Ising dimerized zigzag chain, with J₁, J₂, J₃, J₄, J₅ and h

Each cell of an infinite dimerized zigzag chain has spins a and b, each ±1. A prime marks a spin of the previous cell, and a double prime one of the cell before that. The energy is the sum over cells of w = J₁ab + J₂ab′ + J₃(aa′ + bb′) + J₄(aa″ + bb″) + J₅(abb′ + aa′b′) − h(a + b). Bound the least energy per cell, E₀, over all sequences, for (J₁, J₂, J₃, J₄, J₅, h) = (2, 3, 2, 1, −2, 6), (−2, −2, −1, 2, 1, 1) and (6, 6, −7, 4, 6, 11).

Write a cell (a, b) as U = ++, X = +−, Y = −+ or D = −−. A sequence is a walk v → v′ on 16 states, the last two cells, and w(x) is the cost of appending x. For any function u, u(v′) − u(v) telescopes, so E₀ ≥ min [w + u(v′) − u(v)] over all steps. Any cycle's mean cost is an upper bound, and the best u reaches the minimum mean cycle.

For (2, 3, 2, 1, −2, 6), no step is cheaper than appending U to DD, so E₀ ≥ 2 − 3 − 4 − 2 − 12 = −19. Let fₖ(v) = min [w + fₖ₋₁(v′)], with f₀ = 0, be the least cost of k steps from v.

v | w(U) | w(X) | w(Y) | w(D) | f₁ | f₂ | f₃ | f₄
UU | −5 | 1 | −1 | 5 | −5 | −10 | −19 | −24
UX | −7 | −1 | −7 | 15 | −7 | −14 | −21 | −26
UY | −5 | 1 | −1 | 5 | −5 | −12 | −21 | −26
UD | −15 | −9 | 1 | 23 | −15 | −24 | −29 | −34
XU | −7 | 3 | −3 | 7 | −7 | −12 | −17 | −26
XX | −9 | 1 | −9 | 17 | −9 | −16 | −23 | −28
XY | −7 | 3 | −3 | 7 | −7 | −14 | −19 | −24
XD | −17 | −7 | −1 | 25 | −17 | −26 | −31 | −36
YU | −7 | −1 | 1 | 7 | −7 | −12 | −17 | −26
YX | −9 | −3 | −5 | 17 | −9 | −16 | −21 | −26
YY | −7 | −1 | 1 | 7 | −7 | −14 | −19 | −24
YD | −17 | −11 | 3 | 25 | −17 | −26 | −31 | −36
DU | −9 | 1 | −1 | 9 | −9 | −14 | −19 | −28
DX | −11 | −1 | −7 | 19 | −11 | −18 | −23 | −28
DY | −9 | 1 | −1 | 9 | −9 | −16 | −21 | −26
DD | −19 | −9 | 1 | 27 | −19 | −28 | −33 | −38

Cutting the walk into free pieces of k steps gives E₀ ≥ min fₖ/k = −19, −14, −11, −19/2. Karp's algorithm finds the cycle (UUD), which gives E₀ ≤ −19/3, leaving gaps of 38%, 23%, 14%, 9.5%. Gaps are relative to the full range of the energy per cell, from the minimum to the maximum mean cycle, 100/3. Take u = min [fₖ + (19/3)k] over k = 0 to 4. Then no excess Δ = w + u(v′) − u(v) + 19/3 is negative:

v | u | Δ(U) | Δ(X) | Δ(Y) | Δ(D)
UU | 0 | 4/3 | 16/3 | 10/3 | 0
UX | −2 | 2/3 | 10/3 | 0 | 10
UY | −2 | 8/3 | 6 | 6 | 0
UD | −34/3 | 0 | 10/3 | 46/3 | 76/3
XU | −2/3 | 0 | 8 | 2 | 8/3
XX | −4 | 2/3 | 22/3 | 0 | 14
XY | −4/3 | 0 | 22/3 | 10/3 | 4/3
XD | −40/3 | 0 | 22/3 | 46/3 | 88/3
YU | −2/3 | 0 | 4 | 6 | 8/3
YX | −10/3 | 0 | 8/3 | 10/3 | 40/3
YY | −4/3 | 0 | 10/3 | 22/3 | 4/3
YD | −40/3 | 0 | 10/3 | 58/3 | 88/3
DU | −8/3 | 0 | 8 | 6 | 20/3
DX | −16/3 | 0 | 20/3 | 10/3 | 52/3
DY | −10/3 | 0 | 22/3 | 22/3 | 16/3
DD | −46/3 | 0 | 22/3 | 58/3 | 100/3

Δ vanishes along UD → DU → UU → UD, which repeats (UUD), so E₀ = (3J₁ − J₂ − 2J₃ − 2J₄ + 2J₅ − 2h)/3 = −19/3. No other cycle ties. A cheapest fault, …(UUD) UUUD (UUD)…, pays 4/3 on UU → UU. Now vary h ≥ 0 alone. As E₀ is concave, certificates at the crossings and limits (not shown) prove the whole table.

a ground state | E₀ | range
(XYD) | (2h − 23)/3 | 0 ≤ h ≤ 4
(UUD) | (−7 − 2h)/3 | 4 ≤ h ≤ 7
(U) | 7 − 2h | h ≥ 7

For (−2, −2, −1, 2, 1, 1), no step is cheaper than appending D to UD, so E₀ ≥ −2 − 2 − 2 − 4 − 2 + 2 = −10.

v | w(U) | w(X) | w(Y) | w(D) | f₁ | f₂ | f₃ | f₄
UU | −2 | 0 | 2 | 0 | −2 | −10 | −14 | −24
UX | 0 | 2 | 4 | −6 | −6 | −12 | −20 | −26
UY | −2 | 0 | 2 | 0 | −2 | −8 | −12 | −20
UD | 4 | 6 | 0 | −10 | −10 | −14 | −24 | −26
XU | −6 | 4 | −2 | 4 | −6 | −8 | −16 | −20
XX | −4 | 6 | 0 | −2 | −4 | −10 | −16 | −22
XY | −6 | 4 | −2 | 4 | −6 | −12 | −16 | −22
XD | 0 | 10 | −4 | −6 | −6 | −14 | −20 | −24
YU | −6 | −4 | 6 | 4 | −6 | −10 | −16 | −24
YX | −4 | −2 | 8 | −2 | −4 | −10 | −16 | −22
YY | −6 | −4 | 6 | 4 | −6 | −12 | −16 | −22
YD | 0 | 2 | 4 | −6 | −6 | −10 | −20 | −22
DU | −10 | 0 | 2 | 8 | −10 | −12 | −20 | −24
DX | −8 | 2 | 4 | 2 | −8 | −14 | −16 | −24
DY | −10 | 0 | 2 | 8 | −10 | −16 | −20 | −26
DD | −4 | 6 | 0 | −2 | −4 | −14 | −16 | −24

So E₀ ≥ min fₖ/k = −10, −8, −8, −13/2. Karp's algorithm finds the cycle (UUDD), which gives E₀ ≤ −6, leaving gaps of 33%, 17%, 17%, 4.2%. Gaps are relative to the full range, 12. Take u = min [fₖ + 6k] over k = 0 to 4. Then no excess Δ = w + u(v′) − u(v) + 6 is negative:

v | u | Δ(U) | Δ(X) | Δ(Y) | Δ(D)
UU | 0 | 4 | 4 | 8 | 0
UX | −2 | 8 | 10 | 12 | 0
UY | 0 | 4 | 6 | 8 | 4
UD | −6 | 12 | 16 | 8 | 0
XU | 0 | 0 | 8 | 4 | 4
XX | 0 | 2 | 12 | 6 | 2
XY | 0 | 0 | 10 | 4 | 8
XD | −2 | 4 | 16 | 0 | 0
YU | 0 | 0 | 0 | 12 | 4
YX | 0 | 2 | 4 | 14 | 2
YY | 0 | 0 | 2 | 12 | 8
YD | −2 | 4 | 8 | 8 | 0
DU | −4 | 0 | 8 | 12 | 12
DX | −2 | 0 | 10 | 12 | 8
DY | −4 | 0 | 10 | 12 | 16
DD | −2 | 0 | 12 | 4 | 4

Δ vanishes along DD → DU → UU → UD → DD, which repeats (UUDD), so E₀ = J₁ − 2J₄ = −6. The only other such cycle, (UXDY), shares no state with it, so there is no residual entropy. Now vary J₅ alone.

a ground state | E₀ | range
(U) | 2J₅ − 4 | J₅ ≤ −1
(UUDD) | −6 | −1 ≤ J₅ ≤ 3
(D) | −2J₅ | J₅ ≥ 3

For (6, 6, −7, 4, 6, 11), no step is cheaper than appending U to DX, so E₀ ≥ 6 − 6 − 8 − 12 − 22 = −42.

v | w(U) | w(X) | w(Y) | w(D) | f₁ | f₂ | f₃ | f₄ | f₅
UU | −4 | 0 | −24 | 28 | −24 | −50 | −68 | −92 | −124
UX | −26 | −26 | 26 | 26 | −26 | −60 | −92 | −118 | −136
UY | −2 | 2 | −26 | 26 | −26 | −44 | −66 | −100 | −132
UD | 0 | 0 | 0 | 0 | 0 | −42 | −74 | −100 | −118
XU | −12 | 8 | −32 | 36 | −32 | −58 | −76 | −98 | −132
XX | −34 | −18 | 18 | 34 | −34 | −66 | −92 | −110 | −132
XY | −10 | 10 | −34 | 34 | −34 | −52 | −74 | −108 | −140
XD | −8 | 8 | −8 | 8 | −8 | −34 | −66 | −92 | −110
YU | −12 | −8 | −16 | 36 | −16 | −42 | −68 | −100 | −126
YX | −34 | −34 | 34 | 34 | −34 | −68 | −100 | −126 | −144
YY | −10 | −6 | −18 | 34 | −18 | −40 | −74 | −106 | −132
YD | −8 | −8 | 8 | 8 | −8 | −50 | −82 | −108 | −126
DU | −20 | 0 | −24 | 44 | −24 | −50 | −70 | −92 | −124
DX | −42 | −26 | 26 | 42 | −42 | −74 | −100 | −118 | −140
DY | −18 | 2 | −26 | 42 | −26 | −44 | −66 | −100 | −132
DD | −16 | 0 | 0 | 16 | −16 | −42 | −74 | −100 | −118

So E₀ ≥ min fₖ/k = −42, −37, −100/3, −63/2, −144/5. Karp's algorithm finds the cycle (UYYXX), which gives E₀ ≤ −132/5, leaving gaps of 30%, 21%, 13%, 9.9%, 4.7%. Gaps are relative to the full range, 257/5. Take u = min [fₖ + (132/5)k] over k = 0 to 5. Then no excess Δ = w + u(v′) − u(v) + 132/5 is negative:

v | u | Δ(U) | Δ(X) | Δ(Y) | Δ(D)
UU | 0 | 112/5 | 68/5 | 12/5 | 272/5
UX | −64/5 | 38/5 | 0 | 286/5 | 326/5
UY | 0 | 122/5 | 38/5 | 0 | 248/5
UD | 0 | 132/5 | 26/5 | 132/5 | 132/5
XU | −28/5 | 20 | 136/5 | 0 | 68
XX | −66/5 | 0 | 42/5 | 248/5 | 368/5
XY | −8 | 122/5 | 118/5 | 0 | 328/5
XD | 0 | 92/5 | 66/5 | 92/5 | 172/5
YU | 0 | 72/5 | 28/5 | 52/5 | 312/5
YX | −104/5 | 38/5 | 0 | 366/5 | 406/5
YY | −2/5 | 84/5 | 0 | 42/5 | 58
YD | −14/5 | 106/5 | 0 | 186/5 | 186/5
DU | 0 | 32/5 | 68/5 | 12/5 | 352/5
DX | −106/5 | 0 | 42/5 | 328/5 | 448/5
DY | 0 | 42/5 | 38/5 | 0 | 328/5
DD | 0 | 52/5 | 26/5 | 132/5 | 212/5

Δ vanishes along XX → XU → UY → YY → YX → XX, which repeats (UYYXX), so E₀ = (2J₃ − 3J₁ − 3J₂ − 6J₄ − 6J₅ − 2h)/5 = −132/5. No other cycle ties. A cheapest fault, …(UYYXX) UYXX (UYYXX)…, pays 38/5 on UY → YX. Now vary J₃ alone.

a ground state | E₀ | range
(X) | 2J₃ − 4 | J₃ ≤ −49/4
(UYYXX) | (2J₃ − 118)/5 | −49/4 ≤ J₃ ≤ −9/4
(UYX) | (−78 − 2J₃)/3 | −9/4 ≤ J₃ ≤ 51/2
(UD) | 8 − 2J₃ | J₃ ≥ 51/2